Ground-state phase diagram of the Ising model on the square lattice

The infinite square lattice consists of the integer points (x, y), with metric R² = x² + y². Each site has a spin σ = ±1, and H = Σ J σᵢσⱼ, counting each pair once, with couplings labelled by symmetry class.

class | R² | example | pairs per site
1 | 1 | (0,0) to (1,0) | 2
4 | 5 | (0,0) to (2,1) | 4
6 | 9 | (0,0) to (3,0) | 2

Bound the ground-state energy per site, E₀, for all real J₁, J₄ and J₆.

With spatial averages C = ⟨σᵢσⱼ⟩, the energy per site is E = 2J₁C₁ + 4J₄C₄ + 2J₆C₆. An inequality that holds in every state of a small cluster can be averaged over all the cluster's symmetry images. That makes it a linear constraint on these moments in any configuration, periodic or not. Below, a, b, c, … are the values on a cluster's sites, in order, and brackets give the classes of their pairs.

On the straight row a (2,0), b (1,0), c (0,0), d (−1,0) [ab, bc, cd in class 1; da in 6], one of a = b, b = c, c = d, d ≠ a must fail. Their failure rates obey 3(1 − C₁)/2 + (1 + C₆)/2 ≥ 1, or L₁ = 2 − 3C₁ + C₆ ≥ 0.
On the parallelogram a (1,1), b (−1,0), c (0,0), d (0,1) [bc, cd, da in 1; ab in 4], one of a ≠ b, b = c, c = d, d = a must fail. Their failure rates obey (1 + C₄)/2 + 3(1 − C₁)/2 ≥ 1, or L₂ = 2 − 3C₁ + C₄ ≥ 0.
On a (0,1), b (0,0), c (1,0), d (−2,0) [ab, bc in 1; da in 4; cd in 6], one of a = b, b = c, c = d, d ≠ a must fail. Their failure rates obey 2(1 − C₁)/2 + (1 − C₆)/2 + (1 + C₄)/2 ≥ 1, or L₃ = 2 − 2C₁ + C₄ − C₆ ≥ 0.
On the parallelogram a (2,0), b (0,−1), c (1,1), d (−1,0) [ab, bc, cd in 4; da in 6], one of a = b, b = c, c = d, d ≠ a must fail. Their failure rates obey 3(1 − C₄)/2 + (1 + C₆)/2 ≥ 1, or L₄ = 2 − 3C₄ + C₆ ≥ 0.
On the parallelogram a (2,0), b (−1,0), c (1,1), d (0,−1) [bc, cd, da in 4; ab in 6], one of a = b, b ≠ c, c ≠ d, d ≠ a must fail. Their failure rates obey (1 − C₆)/2 + 3(1 + C₄)/2 ≥ 1, or L₅ = 2 + 3C₄ − C₆ ≥ 0.
On a (0,1), b (−2,0), c (1,0), d (0,0) [cd, da in 1; ab in 4; bc in 6], one of a = b, b ≠ c, c ≠ d, d ≠ a must fail. Their failure rates obey (1 − C₄)/2 + (1 + C₆)/2 + 2(1 + C₁)/2 ≥ 1, or L₆ = 2 + 2C₁ − C₄ + C₆ ≥ 0.
On the sites of L₂, one of a = b, b ≠ c, c ≠ d, d ≠ a must fail. Their failure rates obey (1 − C₄)/2 + 3(1 + C₁)/2 ≥ 1, or L₇ = 2 + 3C₁ − C₄ ≥ 0.
On the straight row a (2,0), b (−1,0), c (0,0), d (1,0) [bc, cd, da in 1; ab in 6], one of a = b, b ≠ c, c ≠ d, d ≠ a must fail. Their failure rates obey (1 − C₆)/2 + 3(1 + C₁)/2 ≥ 1, or L₈ = 2 + 3C₁ − C₆ ≥ 0.
On a (0,−1), b (1,−1), c (−1,0), d (0,0), e (1,0), f (2,0), g (0,1), k (1,1) [ab, ad, be, cd, de, dg, ef, ek, gk in 1; ac, ae, bd, bf, cg, dk, eg, fk in a further class 2, with R² = 2; ag, bk, ce, df in a further class 3, with R² = 4; af, ak, bc, bg, ck, fg in 4; cf in 6], ⟨(a+b+c−d−e+f+g+k)²⟩ = 8 − 6C₁ + 12C₄ + 2C₆, so L₉ = 4 − 3C₁ + 6C₄ + C₆ ≥ 0.
On the sites of L₉, ⟨(a−b+c+d−e−f+g−k)²⟩ = 8 + 6C₁ − 12C₄ − 2C₆, so L₁₀ = 4 + 3C₁ − 6C₄ − C₆ ≥ 0.
On a (0,−1), b (−1,0), c (0,0), d (1,0), e (2,0), f (−1,1), g (1,1), k (2,1), l (0,2), add these lines, whose means follow the arrows:
  −(ac + bf + dg + ek + gk) − 2(bc + de) − 3cd → −12C₁
  ae + af + bl + ck + dl + kl → 6C₄
  al + be → 2C₆
  eg − gl → 0, in class 2
  bd − cl → 0, in class 3
Over 2⁹ states the least sum is −8, so L₁₁ = 4 − 6C₁ + 3C₄ + C₆ ≥ 0.
On the sites of L₁₁, add:
  3cd + 2(bc + de) + ac + bf + dg + ek + gk → 12C₁
  −(ae + af + bl + ck + dl + kl) → −6C₄
  −(al + be) → −2C₆
  eg − gl → 0, in class 2
  bd − cl → 0, in class 3
Over 2⁹ states the least sum is −8, so L₁₂ = 4 + 6C₁ − 3C₄ − C₆ ≥ 0.
On a (−1,0), b (0,0), c (1,0), d (2,0), e (−1,1), f (0,1), g (1,1), k (2,1), l (0,2), m (1,2), o (2,2), add:
  −(ab + bc + bf + cd + cg + dk + ef + fg + fl + gm + ko + lm + mo) − 5gk → −18C₁
  −(ag + al + bk + bm + ce + cl + co + df + fo + kl) − 2dm − 6em → −18C₄
  12ek + 4ad → 16C₆
  bg + cf + fm + gl + go − 5km → 0, in class 2
  bl + cm + do + lo − 4eg → 0, in class 3
  bo − am → 0, in a further class 5, with R² = 8
Over 2¹¹ states the least sum is −20, so L₁₃ = 10 − 9C₁ − 9C₄ + 8C₆ ≥ 0.
On the sites of L₁₃, add:
  5gk + ab + bc + bf + cd + cg + dk + ef + fg + fl + gm + ko + lm + mo → 18C₁
  6em + 2dm + ag + al + bk + bm + ce + cl + co + df + fo + kl → 18C₄
  −4ad − 12ek → −16C₆
  bg + cf + fm + gl + go − 5km → 0, in class 2
  bl + cm + do + lo − 4eg → 0, in class 3
  bo − am → 0, in class 5
Over 2¹¹ states the least sum is −20, so L₁₄ = 10 + 9C₁ + 9C₄ − 8C₆ ≥ 0.

These, with the obvious 1 + C₆ ≥ 0 and 1 − C₆ ≥ 0, enclose a polytope with 14 vertices. As E is linear, its least value at a vertex bounds E₀ from below.

vertex | k with Lₖ = 0 | C₁ | C₄ | C₆ | E
I | 1, 2, 3, 4, 10, 13 | 1 | 1 | 1 | 2J₁ + 4J₄ + 2J₆
II | 5, 6, 7, 8, 9, 14 | −1 | −1 | −1 | −2J₁ − 4J₄ − 2J₆
III | 3, 5 | 1/3 | −1/3 | 1 | (2J₁ − 4J₄ + 6J₆)/3
IV | 8, 10, 12 | −1/3 | 1/3 | 1 | (4J₄ + 6J₆ − 2J₁)/3
V | 2, 3, 5, 9, 11 | 1/2 | −1/2 | 1/2 | J₁ − 2J₄ + J₆
VI | 4, 6, 7, 10, 12 | −1/2 | 1/2 | −1/2 | 2J₄ − J₁ − J₆
VII | 1, 2, 11 | 2/3 | 0 | 0 | 4J₁/3
VIII | 1, 9, 11 | 1/3 | −1/3 | −1 | (2J₁ − 4J₄ − 6J₆)/3
IX | 4, 6 | −1/3 | 1/3 | −1 | (4J₄ − 2J₁ − 6J₆)/3
X | 7, 8, 12 | −2/3 | 0 | 0 | −4J₁/3
XI | 5, 14 | 1/9 | −1/3 | 1 | (2J₁ − 12J₄ + 18J₆)/9
XII | 8, 14 | −1/3 | 1/9 | 1 | (4J₄ + 18J₆ − 6J₁)/9
XIII | 1, 13 | 1/3 | −1/9 | −1 | (6J₁ − 4J₄ − 18J₆)/9
XIV | 4, 13 | −1/9 | 1/3 | −1 | (12J₄ − 2J₁ − 18J₆)/9

Periodic structures realize these:
I: σ = +1 everywhere.
II: σ = −1 only where x + y ≡ 0 mod 2 (2-site √2×√2 cell).
III: σ = −1 only where y ≡ 0 mod 3 (3-site cell).
IV: σ = −1 only where x − y ≡ 0 mod 3 (3-site cell).
V: σ = −1 only where y ≡ 0, 1 mod 4 (4-site cell).
VI: σ = −1 only where 2x + y ≡ 0, 1 mod 4 (4-site cell).
VII: σ = −1 only where y ≡ 0, 1, 2 mod 6 (6-site cell).
VIII: σ = −1 only where x − y ≡ 0, 1, 2 mod 6 (6-site cell).
IX: σ = −1 only where 3x + y ≡ 0, 1, 2 mod 6 (6-site cell).
X: σ = −1 only where 3x + 2y ≡ 0, 1, 2 mod 6 (6-site cell).
XI: σ = −1 only at (0,0), (1,0), (2,0), (0,2), with periods (3,0), (0,3) (9-site 3×3 cell).
XII: σ = −1 only at (0,0), (2,0), (1,1), (2,2), with periods (3,0), (0,3) (9-site 3×3 cell).
XIII: σ = −1 only at (0,−1), (1,−1), (−1,0), (0,0), (1,0), (−1,1), (0,1), (1,1), (2,2), with periods (3,3), (3,−3) (18-site 3√2×3√2 cell).
XIV: σ = −1 only at (0,−1), (1,−1), (−1,0), (0,0), (0,1), (1,1), (2,1), (−1,2), (1,3), with periods (3,3), (3,−3) (18-site 3√2×3√2 cell).

As all 14 are realized, the bound is always exact. A realized vertex is a ground state wherever no adjacent vertex (in brackets) is lower, for example:
VIII: J₁ + J₄ ≤ 0 (II), J₁ + 9J₆ ≥ 2J₄ (V), J₁ + 2J₄ + 3J₆ ≥ 0 (VII), J₄ ≥ 0 (XIII).
IX: J₁ + 4J₄ ≤ 0 (II), 2J₄ + 3J₆ ≥ J₁ (VI), J₁ ≥ 0 (XIV).
X: J₁ + 6J₄ + 3J₆ ≤ 0 (II), J₁ + 2J₄ + 3J₆ ≥ 0 (IV), J₁ + 6J₄ ≥ 3J₆ (VI).
XI: 5J₁ + 6J₄ + 9J₆ ≤ 0 (II), J₁ ≥ 0 (III), 2J₄ ≥ J₁ (XII).
XII: 3J₁ + 10J₄ + 9J₆ ≤ 0 (II), J₄ ≥ 0 (IV), J₁ ≥ 2J₄ (XI).
XIII: 3J₁ + 10J₄ + 9J₆ ≥ 0 (I), J₄ ≤ 0 (VIII), 2J₄ ≥ J₁ (XIV).
XIV: 5J₁ + 6J₄ + 9J₆ ≥ 0 (I), J₁ ≤ 0 (IX), J₁ ≥ 2J₄ (XIII).

The last table starts from the box in which each moment has its own range, and admits the Lₖ by cluster size. It counts the region's vertices and those that a structure realizes. The searches whose results were kept took 0.9 s.

inequalities | vertices | realized | relative volume
none | 8 | 2 | 3.25
up to 4 sites | 10 | 6 | 1.26
up to 8 sites | 12 | 8 | 1.06
up to 9 sites | 12 | 10 | 1.05
up to 11 sites | 14 | 14 | 1.00